Cutting planes from counting electrons and coupling spins: 7 electrons in 7 orbitals of CrF at 3.10 Å

CrF, with its nuclei 3.10 Å apart along z. We keep 7 electrons in 7 localized ROHF/def2-SVP orbitals of the sextet, and freeze the other 26. Filled in the mean field: 1 = pz(F). Half filled: 2 = dxy(Cr), 3 = dx²−y²(Cr), 4 = dyz(Cr), 5 = dxz(Cr), 6 = dz²(Cr). Empty: 7 = s(Cr).

H = Σ h_pq E_pq + ½ Σ (pq|rs)(E_pq E_rs − δ_qr E_ps), where E_pq = a_p†a_q + b_p†b_q, and a and b annihilate up and down electrons. Our bounds are for this finite model, defined by these rounded integrals, with h_pq = h_qp, (pq|rs) = (qp|rs) = (rs|pq) and all others zero. All energies are in millihartree.
h11 = −1994, h22 = −3487, h33 = −3487, h44 = −3496, h55 = −3496, h66 = −3488, h77 = −1981, h16 = 49, h17 = 30, h67 = −112
(11|11) = 772, (11|22) = 181, (11|33) = 181, (11|44) = 185, (11|55) = 185, (11|66) = 187, (11|77) = 208, (22|22) = 744, (22|33) = 713, (22|44) = 689, (22|55) = 689, (22|66) = 678, (22|77) = 324, (33|33) = 744, (33|44) = 689, (33|55) = 689, (33|66) = 678, (33|77) = 324, (44|44) = 747, (44|55) = 690, (44|66) = 705, (44|77) = 325, (55|55) = 747, (55|66) = 705, (55|77) = 325, (66|66) = 741, (66|77) = 324, (77|77) = 253
(14|14) = 1, (15|15) = 1, (16|16) = 1, (17|17) = 34, (23|23) = 16, (24|24) = 28, (25|25) = 28, (26|26) = 33, (27|27) = 8, (34|34) = 28, (35|35) = 28, (36|36) = 33, (37|37) = 8, (45|45) = 28, (46|46) = 20, (47|47) = 8, (56|56) = 20, (57|57) = 8, (67|67) = 10
(11|16) = 12, (11|17) = 126, (11|67) = 9, (22|16) = −11, (22|17) = −32, (22|67) = 22, (33|16) = −11, (33|17) = −32, (33|67) = 22, (44|16) = −13, (44|17) = −32, (44|36) = 15, (44|37) = −2, (44|67) = 29, (55|16) = −13, (55|17) = −32, (55|36) = −15, (55|37) = 2, (55|67) = 29, (66|16) = −14, (66|17) = −32, (66|67) = 32, (77|16) = −3, (77|17) = −10, (77|67) = 6
(12|27) = −1, (13|37) = −1, (14|25) = −1, (14|34) = 1, (14|46) = −1, (14|47) = −2, (15|24) = −1, (15|35) = −1, (15|56) = −1, (15|57) = −2, (16|17) = 4, (16|67) = −2, (24|35) = 13, (24|56) = 7, (24|57) = 3, (25|34) = −13, (25|46) = 7, (25|47) = 3, (26|27) = −1, (26|45) = −15, (27|45) = 2, (34|46) = −7, (34|47) = −3, (35|56) = 7, (35|57) = 3, (36|37) = −1, (46|47) = 2, (56|57) = 2

How far can a lower bound on the energy E of the lowest sextet be raised by linear inequalities that can be derived by hand, with no new matrix conditions? The variational 2-RDM (two-electron reduced density matrix) lower bound, or bootstrap, is a semidefinite program. Its unknowns are the one- and two-body moments (expectation values), and it minimizes ⟨H⟩ under conditions that the true state meets. The moments that it finds, the minimizer, need not be those of any state. They can be taken real, and averaged over spin rotations and the changes of orbitals' signs that leave H unchanged. For an open shell, averaging over rotations makes the program smaller but the bound weaker. We start with the sum rules ⟨N⟩ = 7, ⟨E_pq N⟩ = 7⟨E_pq⟩ and ⟨S²⟩ = 35/4, and with ⟨O†O⟩ ≥ 0 for every O that removes two electrons (the P condition), adds two (Q) or moves one (G). At each step we try several further conditions, and keep the cheapest that gains at least half as much as the best.

For orbital 1, say, α1 = a1†a1, β1 = b1†b1, α1′ = 1 − α1, n1 = E11, m1 = 2 − n1, q1 = n1 − 1, S1 is its spin, and z1, s1 and d1 project on zero, single and double occupation. A configuration lists the number of electrons in each orbital. The upper bound comes from a truncated configuration-interaction (CI) trial state, here CI in the configurations 2111110, 1111111 and 0111112, at −12174.434. Its main configurations, with their weights rounded down, are 2111110 98.5%, 1111111 1.1%, 0111112 0.30%. We build several such states with the help of full CI, which is affordable here, and pick one with a small error. Full CI also guides the search, by showing how much is left to gain. Numbers are computed in floating point unless they are called proved. Proved bounds are rounded outwards. Unproved energies and gains can be off by 1 in their last digit, as we round them so that they add up. Working uses the printed numbers, an expectation value given without working uses the unrounded moments, and a 0 may be a small number rounded.

Step 1. P, Q and G give −12177.401, which leaves a gap of 2.967. We show a few of the moments, rounded, in units of 10⁻⁴. We mostly pick ones that differ a lot from the trial state's, or that a test below depends on.
moment | meaning | trial state | minimizer
n7 | electrons in s(Cr) | 179 | 1925
m1n7 | holes in pz(F) times electrons in s(Cr) | 240 | 1376
S1·S4 | spin correlation of pz(F) and dyz(Cr) | −43 | −258
S1·S6 | spin correlation of pz(F) and dz²(Cr) | −42 | −410
S2·S7 | spin correlation of dxy(Cr) and s(Cr) | 29 | 431
S3·S7 | spin correlation of dx²−y²(Cr) and s(Cr) | 29 | 431
E71 | an electron from pz(F) to s(Cr) | −978 | −1816
Against the trial state, the minimizer changes the terms of H that move no electrons by +7.81. Among the others, it saves most on moving an electron from pz(F) to s(Cr) (−5.52).

To find the numbered tests, we scan thousands of simple inequalities at the minimizer, and pick a few that it breaks, favouring short ones with a large estimated gain.

(1) The spin of pz(F) can't pair fully with dyz(Cr), dxz(Cr) and dz²(Cr) at once. They have spin j ≤ 3/2, and its product with a spin ½ is at least −(j + 1)/2. So S1·(S4 + S5 + S6) ≥ −(5/4) s1.
⟨(5/4) s1 + S1·S4 + S1·S5 + S1·S6⟩ = (5/4)(643) + (−258) + (−258) + (−410) ≈ −122, which is impossible. The trial state gives 18.7.

(2) While s(Cr) holds one electron, the other orbitals have spin 2 or 3, to make 5/2 in all. Then S7·S = ½(S² + S7² − (S − S7)²) is 7/4 or −5/4. So S7·S ≤ (7/4) s7.
⟨S7·S⟩ = ⟨¾ s7 + S1·S7 + S2·S7 + S3·S7 + S4·S7 + S5·S7 + S6·S7⟩ = ¾(1727) + (−148) + 431 + 431 + 429 + 429 + 322 ≈ 3189
⟨(7/4) s7 − S7·S⟩ = (7/4)(1727) − 3189 ≈ −167, which is impossible. The trial state gives 0.8.

(3) X = n7 − m1, the electrons in pz(F) and s(Cr) less 2, takes integer values, so X² ≥ X.
⟨X⟩ = ⟨n7 − m1⟩ = 1925 − 793 = 1132
⟨X²⟩ = ⟨m1 + n7 + 2 z1 + 2 d7 − 2 m1n7⟩ = 793 + 1925 + 2(75) + 2(99) − 2(1376) = 314
⟨½X(X − 1)⟩ = ½(314) − ½(1132) = −409, which is impossible. The trial state gives 0.

A triangle inequality says that the probabilities of an occupation pattern on three spin orbitals and of its opposite have a nonnegative sum.
A condition's cost is its number of Lagrange multipliers: one for an equation or inequality, and r(r + 1)/2 for each spin block with r rows, which makes 3724 for P, Q and G. Its gain is the rise in the bound when we add it and solve again.
condition | cost | gain
(1) alone | 1 | 0.020
(2) alone | 1 | 0.240
(3) alone | 1 | 2.315
(1), (2) and (3) | 3 | 2.576
(2) for every choice of orbitals | 7 | 0.312
(3) for every choice of orbitals | 21 | 2.315
all triangle inequalities | 728 | 1.366
We keep (3) alone, and the gap falls to 0.652.

Step 2.
moment | meaning | trial state | minimizer
n7 | electrons in s(Cr) | 179 | 290
m1n7 | holes in pz(F) times electrons in s(Cr) | 240 | 402
S1·S6 | spin correlation of pz(F) and dz²(Cr) | −42 | −88
S4·S7 | spin correlation of dyz(Cr) and s(Cr) | 28 | 61
E71 | an electron from pz(F) to s(Cr) | −978 | −1175

(4) The spin of dyz(Cr) can couple to s(Cr) only while that holds one electron, and S4·S7 is −¾ in a singlet and ¼ in a triplet. So S4·S7 ≤ ¼ s7.
⟨¼ s7 − S4·S7⟩ = ¼(100) − 61 = −36, which is impossible. The trial state gives 1.2.

(5) Let F be the part of H on dyz(Cr) and s(Cr), with the mean field of electrons outside (2 in orbital 1, 1 in orbital 2, 1 in orbital 3, 1 in orbital 5, 1 in orbital 6), which makes h44 = −406, h77 = −319 and h47 = 0.
Diagonalizing it for each number of electrons and spin that can occur there, and rounding down to eighths, shows that F is at least: (0, 0) 0, (1, ½) −406, (2, 0) −392, (2, 1) −408, (3, ½) −149, (4, 0) 834.
With X = n4 + n7 − 1 and T = S4 + S7, it follows that F ≥ L = −442 − 252 X + 190 X² + 48 T². This is a subsystem constraint.
As plain numbers, the minimizer has ⟨F⟩ = −403.62, ⟨X⟩ = 0.0287, ⟨X²⟩ = 0.0476 and ⟨T²⟩ = 0.7695, so ⟨F − L⟩ = −403.62 + 442 + 252(0.0287) − 190(0.0476) − 48(0.7695) ≈ −0.37, which is impossible. The trial state gives 0.02.

(6) X = α1′ + β1′ − α7 takes integer values, so X(X − 1) ≥ 0.
⟨½X(X − 1)⟩ = ⟨α7 + α1′β1′ − α1′α7 − β1′α7⟩ = 145 + 41 − 117 − 84 = −15, which is impossible. The trial state gives 0.

condition | cost | gain
(4) alone | 1 | 0.047
(5) alone | 1 | 0.008
(6) alone | 1 | 0.086
(2) for every choice of orbitals | 7 | 0.271
(4) for every choice of orbitals | 42 | 0.306
(6) for every choice of orbitals | 42 | 0.089
all triangle inequalities | 728 | 0.090
We keep (2) for every choice of orbitals, and the gap falls to 0.381.

Step 3.
moment | meaning | trial state | minimizer
d7 | s(Cr) doubly occupied | 31 | 61
n7 | electrons in s(Cr) | 179 | 237
q3n7 | excess electrons in dx²−y²(Cr) times electrons in s(Cr) | 0 | −12
S5·S7 | spin correlation of dxz(Cr) and s(Cr) | 28 | 48
E71 | an electron from pz(F) to s(Cr) | −978 | −1166

(7) W = S1·S7 − 3 S4·S7 vanishes unless s(Cr) has an unpaired electron. If only orbital 1 has one too, W ≥ −¾, and if only 4 has, W ≥ −¾. If both have, W is −½ in the quartet and ½ ± ½√13 in the doublets. So, rounding down, W ≥ −(11/8) s7.
⟨(11/8) s7 + S1·S7 − 3 S4·S7⟩ = (11/8)(116) + (−48) − 3(48) = −32.5, which is impossible. The trial state gives 52. Mixing in 32.5/84.5 ≈ 38% of the trial state would repair it, so alone it can close at most that much of the gap.

(8) The spin of dxz(Cr) can couple to s(Cr) only while that holds one electron. So S5·S7 ≤ ¼ s7.
⟨¼ s7 − S5·S7⟩ = ¼(116) − 48 = −19, which is impossible. The trial state gives 1.2.

(9) Let F be the part of H on dxy(Cr), dx²−y²(Cr) and s(Cr), with the mean field of electrons outside (2 in orbital 1, 1 in orbital 4, 1 in orbital 5, 1 in orbital 6), which makes h22 = −1113.5, h33 = −1113.5, h77 = −638, h23 = 0, h27 = 0 and h37 = 0.
Diagonalizing it for each number of electrons and spin that can occur there shows that F is at least: (0, 0) 0, (1, ½) −1113.5, (2, 0) −1499, (2, 1) −1530, (3, ½) −1512, (3, 3/2) −1536, (4, 0) −1242, (4, 1) −1273, (5, ½) −289.5, (6, 0) 1391.
With X = n2 + n3 + n7 − 2 and T = S2 + S3 + S7, it follows that F ≥ L = −1514 − 112 X + 120 X² − 8 T².
As plain numbers, the minimizer has ⟨F⟩ = −1529.15, ⟨X⟩ = 0.0236, ⟨X²⟩ = 0.0315 and ⟨T²⟩ = 2.0203, so ⟨F − L⟩ = −1529.15 + 1514 + 112(0.0236) − 120(0.0315) + 8(2.0203) ≈ −0.12, which is impossible. The trial state gives 0.

condition | cost | gain
(7) alone | 1 | 0.002
(8) alone | 1 | 0.006
(9) alone | 1 | 0.005
(7), (8) and (9) | 3 | 0.018
(8) for every choice of orbitals | 42 | 0.036
(4) for every choice of orbitals | 42 | 0.036
(7) for every choice of orbitals | 210 | 0.006
all triangle inequalities | 728 | 0.009
The last addition has cut the gain of (4) for every choice of orbitals from 0.306 to 0.036. We keep (7), (8) and (9), and the gap falls to 0.363.

Step 4. The unit is now 10⁻⁵.
moment | meaning | trial state | minimizer
d7 | s(Cr) doubly occupied | 306 | 592
n7 | electrons in s(Cr) | 1786 | 2325
m1n7 | holes in pz(F) times electrons in s(Cr) | 2397 | 3143
S1·S7 | spin correlation of pz(F) and s(Cr) | −251 | −459
E71 | an electron from pz(F) to s(Cr) | −9780 | −11450
Against the trial state, the minimizer changes the terms of H that move no electrons by +1.14. Among the others, it saves most on moving an electron from pz(F) to s(Cr) (−0.61), then a pair from pz(F) to s(Cr) (−0.41), then an electron from dz²(Cr) to s(Cr) (−0.20).

(10) The spin of dx²−y²(Cr) can couple to s(Cr) only while that holds one electron. So S3·S7 ≤ ¼ s7.
⟨¼ s7 − S3·S7⟩ = ¼(1141) − 332 ≈ −47, which is impossible. The trial state gives 6.9.

(11) X = α1′ + β1′ + α2 + β2 − α7 − 1 takes integer values, so X(X − 1) ≥ 0.
⟨½X(X − 1)⟩ = ⟨1 − α1′ − β1′ − α2 − β2 + 2 α7 + α1′β1′ + α1′α2 + β1′α2 + α1′β2 + β1′β2 − α1′α7 − β1′α7 + α2β2 − α2α7 − β2α7⟩ = 100000 − 1083 − 1083 − 49998 − 49998 + 2(1163) + 385 + 631 + 440 + 440 + 631 − 939 − 633 + 0 − 687 − 466 = −34, which is impossible. The trial state gives 0.

condition | cost | gain
(10) alone | 1 | 0.000
(11) alone | 1 | 0.001
(10) for every choice of orbitals | 42 | 0.022
(4) for every choice of orbitals | 42 | 0.022
(11) for every choice of orbitals | 210 | 0.003
all triangle inequalities | 728 | 0.003
We keep (10) for every choice of orbitals, and the gap falls to 0.341.

In one more step we solve with 7 conditions, but the one that we would keep narrows the gap by under 1%. We stop without it.

Erdahl's T1 condition is ⟨O†O + OO†⟩ ≥ 0 for any sum O of products of three annihilators. The three-body terms cancel. T2 is like T1, but for products of a creator followed by two annihilators. T2′ extends T2 by letting each of its two squares add its own single annihilators, on any of the same orbitals, to O.
These four additions cost 53, and close 89% of the gap. Leaving out each addition in turn would lose 2.209, 0.003, 0.004 and 0.022. For comparison, P, Q and G would leave 0.303 with all of T1 at a cost of 6958, or 0.135 with all of T2′ at a cost of 74781. On top of all of T2′, our inequalities would still gain 0.010, so it doesn't imply them all.

For the member of the multiplet with Sz = S, which S₊ annihilates, instead of the average over rotations, P, Q and G alone would cost 10675 and leave an energy gap of 0.124.

For the conditions that we kept, the Lagrange multipliers write H as a constant plus terms with nonnegative expectation values (a sum-of-squares certificate, too long to print). Rounding them and the trial state, checking in exact arithmetic and rounding the result outwards proves −12174.775 ≤ E ≤ −12174.433.
Evaluating the certificate in the trial state shows where the remaining gap is, rounded so as to add up: 0.007 in P, 0.042 in Q, 0.273 in G, 0.009 in (2) for every choice of orbitals, 0.002 in (7), (8) and (9) and 0.008 in (10) for every choice of orbitals. The other condition has under 0.001. Full CI gives −12174.558, so 0.124 of the gap is the trial state's own error.